Boundary terms in a cluster bound for the spinless t–V model on the diamond chain with flux π at n = 4/9

Spinless fermions move on an infinite one-dimensional lattice with sites A, B and C in each cell. Each cell's bonds, with the far end's cell offset in brackets, are A–B, A–C, B–A(1), with t = 1; C–A(1), with t = −1. Coordination numbers are 4 for A, and 2 for B and C.

  H = Σ_bonds [−t T_ij + V n_i n_j],

with T_ij = c†_i c_j + h.c. and n_i = c†_i c_i. Here V = 2. There are n = 4/9 fermions per site, or 4/3 per cell, and e is the ground-state energy per site.

Take the cluster A0 B0 C0 A1 B1 C1 A2 B2 C2, with sites numbered 1 to 9 in that order. Sites are named by position, so B1 is site B of cell 1. Which equalities between the means of equivalent operators raise its lower bound on e most, starting from equal weights?

Bounds are rounded outwards (lower ones down, upper ones up). Gaps and percentages come from the printed numbers.

Averaging a ground state over the lattice's symmetries keeps its energy and gives equivalent terms equal means. The equivalent sites are B ~ C. Symmetries may change signs of c, so within a type a hopping on a bond of opposite t counts with a minus sign. So if a cluster operator h has the same total coefficient, for each type of term, as one cell of H − μ Σ n_i, then 3e − (4/3)μ = ⟨h⟩, which is at least the lowest level λ of h over all sectors of particle number. Each bound has its own best μ, and a cluster's means refer to a mixture of the lowest states of h with the right density. The cluster has the bonds 12 13 24 34 45 46 57 67 78 79. Equal weights give
  h = −0.4(T_12 + T_13 + T_24 + T_45 + T_46 + T_57 + T_78 + T_79) + 0.4(T_34 + T_67) + 0.8(n_1 n_2 + n_1 n_3 + n_2 n_4 + n_3 n_4 + n_4 n_5 + n_4 n_6 + n_5 n_7 + n_6 n_7 + n_7 n_8 + n_7 n_9) − μ[(1/3)(n_1 + n_2 + n_3 + n_4 + n_5 + n_6 + n_7 + n_8 + n_9)],
and e ≥ −0.49720 at μ ≈ 0.82. The largest sector has 126 states. Some of the means that should agree are (uncertified)
  T_12 0.680, T_13 0.680, T_24 0.407, −T_34 0.407, T_45 0.542, T_46 0.542, T_57 0.281, −T_67 0.281, T_78 0.519, T_79 0.519;
  n_1 n_2 0.040, n_1 n_3 0.040, n_2 n_4 0.071, n_3 n_4 0.071, n_4 n_5 0.027, n_4 n_6 0.027, n_5 n_7 0.029, n_6 n_7 0.029, n_7 n_8 0.116, n_7 n_9 0.116;
  n_1 0.571, n_4 0.436, n_7 0.232;
  n_2 0.321, n_3 0.321, n_5 0.266, n_6 0.266, n_8 0.794, n_9 0.794.

Upper bounds come from trial states. Uncorrelated sites, filled at random, have energy 128/243. A Hartree–Fock state in a quadrupled cell (densities that differ by up to 0.53 on equivalent sites) gives e ≤ −0.35193. A matrix-product state of bond dimension 16 gives e ≤ −0.38590. Large domains of trial states with densities 1/3 and 2/3 give e ≤ −0.41901. A gap is the distance from a lower bound to −0.41901, relative to the energy 128/243 + 0.41901 ≈ 0.94576 gained over the uncorrelated sites.

If operators F and G are equivalent in the lattice, a multiple of F − G may be added to h, and the best one forces ⟨F⟩ = ⟨G⟩. The sign changes can also make a mean vanish. Such operators are left out here, although forcing them to zero may gain more than any of these relations. For the five types of operator whose means disagree most, among simple ones on up to three orbitals, imposing just the most violated relation gives
  n_8 − n_5, with mean 0.528: e ≥ −0.48927;
  n_8 n_9 − n_5 n_6, with mean 0.506: e ≥ −0.48464;
  n_8 T_79 − n_5 T_46, with mean 0.426: e ≥ −0.49278;
  T_12 − T_57, with mean 0.399: e ≥ −0.48018;
  n_1 − n_7, with mean 0.339: e ≥ −0.47957.
Each step below makes such trials and keeps the best, reoptimizing all coefficients. An arrow is a translation, and ~ another symmetry.
step | F | G | their sites | ⟨F⟩, ⟨G⟩ before | both after | lower bound | its rise as a share of the starting gap
1 | n_1 | n_7 | A0 → A2 | 0.571, 0.232 | 0.386 | −0.47957 | 23%
2 | T_12 | T_57 | A0 B0 ~ B1 A2 | 0.646, 0.374 | 0.497 | −0.47094 | 11%
3 | T_13 | −T_67 | A0 C0 ~ C1 A2 | 0.743, 0.365 | 0.516 | −0.45022 | 26%
4 | −n_8 T_46 | −n_3 T_57 | B2 A1 C1 ~ C0 B1 A2 | −0.129, −0.284 | −0.240 | −0.44364 | 8.4%
5 | −n_9 T_45 | n_2 T_67 | C2 A1 B1 ~ B0 C1 A2 | −0.134, −0.291 | −0.233 | −0.44062 | 3.9%
6 | T_12 | T_78 | A0 B0 → A2 B2 | 0.518, 0.354 | 0.453 | −0.43848 | 2.7%
7 | T_13 | −T_34 | A0 C0 ~ C0 A1 | 0.487, 0.386 | 0.444 | −0.43704 | 1.8%
8 | −n_2 T_34 | n_2 T_13 | B0 C0 A1 ~ B0 A0 C0 | 0.237, 0.144 | 0.200 | −0.43554 | 1.9%
9 | n_2 n_3 | n_5 n_6 | B0 C0 → B1 C1 | 0.385, 0.317 | 0.355 | −0.43439 | 1.5%

Steps 4, 5, 8 and 9 bring in operators that h did not contain. Rounded to three decimals, the final certificate, at μ = 0.865, adds to h
  0.178(n_1 − n_7) + 0.235(T_12 − T_57) + 0.223(T_13 + T_67) + 0.092(−n_8 T_46 + n_3 T_57) + 0.101(−n_9 T_45 − n_2 T_67) + 0.082(T_12 − T_78) + 0.119(T_13 + T_34) + 0.088(−n_2 T_34 − n_2 T_13) + 0.078(n_2 n_3 − n_5 n_6).
With 0, 1, 2, … fermions the lowest levels are about 0.00, −1.47, −2.456, −2.456, −2.456, −2.456, −2.457, −0.98, 2.08, 5.40. The proved minimum gives e ≥ [−2.45667 + 0.865 × 4/3]/3 ≥ −0.43445. A separate certificate, not shown, has less rounded coefficients, and its own minimum over all particle numbers gives −0.43439.

Optimizing the weights of H's terms imposes 25 relations and gives −0.42601. Whole families add to that:
family | more relations | lower bound | share of that gap closed
+ n_k n_i n_j | 60 | −0.41990 | 87%
+ n_i n_j | 17 | −0.42312 | 41%
+ the families on up to two orbitals together | 30 | −0.42309 | 42%
The single families' largest mismatches at the optimized weights are n_7 n_8 n_9 0.028 against n_1 n_2 n_3 0.000; n_8 n_9 0.382 against n_2 n_3 0.371.
The family T_ij, with 13 relations, gains next to nothing alone and has no row.

The gap 0.00408 of the bound −0.42309 splits among the terms of H by the difference of their uncertified means (each T as on the first bond of its type):
term | coefficient per site | mean in the bound | in the best trial state | part of the gap
T_ij | −4/3 | 0.41368 | 0.41859 | −0.0065
n_i n_j | 8/3 | 0.04818 | 0.05217 | 0.0106

Result: −0.41990 ≤ e ≤ −0.41901, a gap of 0.094%. The lower bound comes from adding the family n_k n_i n_j, by a separate certificate that is not shown. The best single-domain mean-field energy found, −0.35193, is too high by 0.06708 to 0.06797.